Error bounds on the electric field gradient at O4 in [OCHCHO]⁻

C₂H₂O₂⁻ is the planar all-trans zigzag O–CH–CH–O, numbered 1 to 4 in that order. Its chain bonds lie in the yz plane at ±30° to +y, with the even atoms towards +z, and all its angles are 120°. Its bonds, and their symmetric copies, are O1–C2 = 1.27, C2–C3 = 1.43 and C–H = 1.09 Å. Ĥ is the Coulomb Hamiltonian of 5 π electrons (26 more are frozen) in 4 orbitals: π₁² π₂² π₃¹ of Hartree–Fock (ROHF) in cc-pVDZ, and the virtual π combination closest to the STO-3G space. Its rounded integrals define a finite-basis problem, not the continuum one. Energies are in mEh, with totals counted from E(ROHF) = −226.592 Eh. The spin-averaged Fock levels are π₁ −311, π₂ −237 (40% each on O1 and O4), π₃ 146 and π₄ 558 (40% each on C2 and C3). Percentages are uncertified weights of orbitals on atoms and, below, of vectors in excitations i → a of the ROHF determinant (only the largest are listed).

ψ is the lowest of 10 ²Au states (in C₂h), and A is the electric field gradient at O4, Σq(3x² − r²)/r⁵ over all other charges q, about that nucleus, averaged over its C₂h images (in a.u.). Operators are projected on these states. Atomic orbitals are the valence STO-3G functions, projected on the active orbitals and Löwdin-orthogonalized. Enclose ⟨A⟩ in ψ from the means E, a and standard deviations σ, Δ of Ĥ, A in trial states φ: Ritz vectors in the Hartree–Fock determinant's Krylov spaces. A sharp floor under the second level may be used. Bounds are rounded outwards. Widths are taken from the printed bounds; other table entries, intermediate steps and diagnostics use unrounded values.

As an exception, ratios quoted in the text come from the printed numbers. Bounds on sin θ and the margin after ± are rounded up, and the worst-case cos θ down.

The one-electron matrix of A has the rounded eigenvalues −1.863, −1.64, 0.012 (×2), and the nuclei and frozen electrons add 5.420. Filling the unrounded ones from either end with 3 up spins and 2 down spins gives A₋ = −1.58 ≤ A ≤ A₊ = 3.83. Shell by shell, ROHF gives 5.420 (nuclei and frozen electrons) − 2×0.780 (π₁) − 2×1.217 (π₂) − 0.848 (π₃) ≈ 0.58. The determinant's Δ² = 2×0.891² (π₂ → π₄) + 0.825² (π₁ → π₃) ≈ 1.51², and its σ² = 146² is 38% π₁ π₂ → π₃ π₄, 21% π₁² → π₄² and 20% π₂ → π₄. The second ²Au level (84% π₁ → π₃), rounded down, is β = 247. A verified Cholesky factorization of Ĥ − β plus a rank-one term proves that only ψ lies below it (this step needs the whole matrix, and is not timed below).

Write ψ = φ cos θ + χ sin θ, with χ ⊥ φ. Any admixture of levels above β adds to the spread of φ's energy, so (Temple, Eckart) tan θ ≤ σ/(β − E), which for Krylov 2 is 27.23/(247 + 21.1): at worst, sin θ = 0.1011 and cos θ = 0.9948. If B ⪰ 0 has mean b in φ, Cauchy–Schwarz gives ⟨B⟩ ≥ ⟨ψ|B|φ⟩²/b ≥ (b cos θ − Δ sin θ)²/b for a positive bracket (Weinhold). Here a = 0.594 and Δ = 1.363. For B = A + 1.58 the bracket is 2.174×0.9948 − 1.363×0.1011 = 2.025, so ⟨A⟩ ≥ −1.58 + 2.025²/2.174 ≈ 0.30. For B = 3.83 − A the bracket is 3.236×0.9948 − 1.363×0.1011 = 3.081, so ⟨A⟩ ≤ 3.83 − 3.081²/3.236 ≈ 0.90. Without Δ, the bound a ± (A₊ − A₋) sin θ = 0.594 ± 0.547 is 1.8 times as wide.

The same steps for each trial state, with the milliseconds taken to find it, give:
φ | dimension | ms | E | σ | a | Δ | sin θ ≤ | lower | upper
ROHF | 1 | <0.1 | 0.0 | 146 | 0.577 | 1.51 | 0.510 | −1.04 | 2.57
Krylov 2 | 2 | 0.2 | −21.1 | 27.2 | 0.594 | 1.36 | 0.102 | 0.30 | 0.90
Krylov 4 | 4 | 0.2 | −22.8 | 6.45 | 0.748 | 1.36 | 0.0240 | 0.68 | 0.82

The ROHF value, 0.577, is first excluded by Krylov 4, and that proves that correlation in this space raises ⟨A⟩ by 0.10 to 0.25 a.u. ⟨A⟩ is positive, as Krylov 2 is the first to prove. The width at Krylov 4 is 84% of 0.167, the distance from ROHF's 0.577 to the uncertified true 0.744.

Diagonalization (uncertified) gives E₀ = −22.84 and ⟨A⟩ = 0.7437, and locates the slack. For some of the trial states, the table compares the bound on sin θ that an exact E₀ would allow with the true value, and then shows what the error χ is made of and how much it changes ⟨A⟩:
φ | E − E₀ | Eckart's √((E − E₀)/(β − E₀)) | true sin θ | χ | unsigned cosine of χ and (A − a)φ | linear term, sin 2θ ⟨χ, Aφ⟩ | ⟨A⟩ − a
Krylov 2 | 1.7 | 0.080 | 0.071 | 98% singles | 0.78 | 0.15 | 0.15
Krylov 4 | 0.086 | 0.018 | 0.015 | 93% singles | 0.12 | −0.0047 | −0.0048

At Krylov 4, the bound on sin θ is 1.6 times the truth: it allows for an error only 270 above E₀, while the root-mean-square excitation is 427.

With Krylov 4's sin θ ≤ 0.0240, other observables are bounded too:
observable | range | ROHF | a | Δ | lower | upper
spin population of O4, n↑ − n↓ on that atom for the largest S_z, averaged over its C₂h images | [−0.5, 1] | 0.247 | 0.301 | 0.311 | 0.285 | 0.316
number of promoted electrons, the total occupation of the orbitals that ROHF leaves empty | [0, 2] | 0 | 0.034 | 0.223 | 0.023 | 0.046

Varying O1–C2, with new orbitals, Krylov 4 gives:
O1–C2 | β − E | σ | sin θ ≤ | range | a | Δ | lower | upper
1.10 Å | 371 | 5.24 | 0.0142 | [−1.76, 4.06] | 0.890 | 1.53 | 0.846 | 0.934
1.27 Å | 270 | 6.45 | 0.0240 | [−1.58, 3.83] | 0.75 | 1.36 | 0.68 | 0.82
1.40 Å | 214 | 7.92 | 0.0370 | [−1.54, 3.65] | 0.56 | 1.25 | 0.46 | 0.66
1.50 Å | 181 | 9.45 | 0.0523 | [−1.57, 3.51] | 0.35 | 1.18 | 0.22 | 0.48

So ⟨A⟩ falls at each step up to 1.40 Å.